The monomer–dimer gas on the kagome lattice with second neighbours

The infinite kagome lattice with second neighbours has sites A, B and C in each cell (r₁,r₂). With a bare letter meaning cell 0, the bonds of type 1 are the translates of A–B, A–B(−1,0), A–C, A–C(0,−1), B–C and B–C(1,−1); those of type 2 are the translates of A–B(0,−1), A–B(−1,1), A–C(−1,0), A–C(1,−1), B–C(1,0) and B–C(0,−1). Dimers cover bonds, no two sharing a site, with activity 3z on type 1 and z on type 2, where z = 2. Bound the pressure p = lim (ln Z)/N per site.

Bounds are rounded outwards (lower ones down, upper ones up), and the gaps between them come from the printed numbers.

By Heilmann–Lieb the matching polynomial's roots are real, with squares x ≤ 4×15 = 60, as a path continues along bonds of total weight at most 15. So p is the mean of g(x) = ½ ln(1 + 2x), whose derivatives alternate in sign. By Godsil, ⟨xᵏ⟩ counts closed walks of length 2k on the tree of self-avoiding paths, each outward step weighted by its activity over z.

From any site, the paths of 1, 2, … steps weigh 16, 216, 2708, 33076, 396888, and the closed walks of 2, 4, … steps 16, 16² + 4×3×13 + 4×15 = 472, 16³ + 2×16×216 + 4×3×13² + 4×15² + 2708 = 16644, then 639400 and 25827256.
With ten rings of 3 bonds per cell, of total weight 110, the mean first departs from that on the tree of all non-reversing paths at k = 3: 16864 − 6×110/3 = 16644.

For k = 0, 1, …, the moments mₖ = ⟨xᵏ⟩ begin 1, 16, 472, 16644, 639400, 25827256, 1078092064, 46055520772. The means of (60 − x)xᵏ begin 44, 488, 11676, 359240, 12536744, 471543296.

A Gauss, Radau or Lobatto rule replaces the spectrum by a few weighted nodes with the same moments up to order K, fixing none, one or both ends of x's range as nodes. The others are the roots of a polynomial that is orthogonal under the weight which vanishes at those ends. The rule integrates a Hermite interpolant of g, whose remainder has one sign, so rules with a node at 0 give lower bounds and the others upper bounds.
K = 1: Lobatto gives (11/15) g(0) + (4/15) g(60), so p ≥ 0.639.
   Gauss gives g(16), so p ≤ 1.749.
K = 2: Radau gives (27/59) g(0) + (32/59) g(59/2), so p ≥ 1.110.
   Radau gives (242/269) g(122/11) + (27/269) g(60) ≈ 1.414 + 0.241, so p ≤ 1.655.
K = 3: Lobatto gives 0.3934 g(0) + 0.5654 g(2919/122) + 0.04120 g(60) ≈ 0 + 1.099 + 0.099, so p ≥ 1.198.
   Gauss, from the roots of 54x² − 2273x + 10880, gives 0.6624 g(5.507) + 0.33763 g(36.585) ≈ 0.8234 + 0.7270, so p ≤ 1.551.
K = 4: Radau, from the roots of 2720x² − 148402x + 1548379, gives 0.29566 g(0) + 0.4737 g(14.05) + 0.23066 g(40.51) ≈ 0 + 0.798 + 0.508, so p ≥ 1.306.
   Radau, from the roots of 17225x² − 631792x + 2436259, gives 0.60090 g(4.3789) + 0.381851 g(32.2999) + 0.01725 g(60) ≈ 0.6844 + 0.7988 + 0.0414, so p ≤ 1.525.
K = 5: Lobatto, from the roots of x² − 49.344x + 444.47, gives 0.2682 g(0) + 0.4523 g(11.86) + 0.2723 g(37.49) + 0.007152 g(60) ≈ 0 + 0.725 + 0.590 + 0.017, so p ≥ 1.332.
   Gauss, from the roots of 457787x³ − 30600586x² + 497324210x − 1133117596, gives 0.48042 g(2.713) + 0.35104 g(21.30) + 0.16854 g(42.83) ≈ 0.447 + 0.663 + 0.376, so p ≤ 1.486.

Gaps are relative to the last row's midpoint, p ≈ 1.42.
K | p ≥ | p ≤ | gap/p
6 | 1.370 | 1.475 | 7.4%
7 | 1.380 | 1.457 | 5.4%
8 | 1.397 | 1.452 | 3.9%
9 | 1.402 | 1.443 | 2.9%
These rules and 9 exact moments took 1 s. The Mayer series begins 16 − 472 + 22192 − 1278800 ≈ −1.257×10⁶, with growing terms. Over a range of z, K = 8 gives:
z | p ≥ | p ≤
1/2 | 0.8769 | 0.8855
1 | 1.129 | 1.155
2 | 1.397 | 1.452
4 | 1.674 | 1.770
8 | 1.955 | 2.100
20 | 2.331 | 2.548

The covered share of the sites is ρ = ⟨zx/(1 + zx)⟩. Its derivatives in x alternate too, and the rules without the top node are Padé approximants. These are the first few.
ρ ≤ 16z/(1 + 16z) ≤ 0.9697
ρ ≥ 32z/(2 + 59z) ≥ 0.5333
ρ ≤ (864z + 10880z²)/(54 + 2273z + 10880z²) ≤ 0.9404
ρ ≥ (43520z + 1090592z²)/(2720 + 148402z + 1548379z²) ≥ 0.6852
K = 9 gives 0.795 ≤ ρ ≤ 0.881. The Bethe approximation, which ignores rings, gives p ≈ 1.4319, and that is not excluded by the bounds.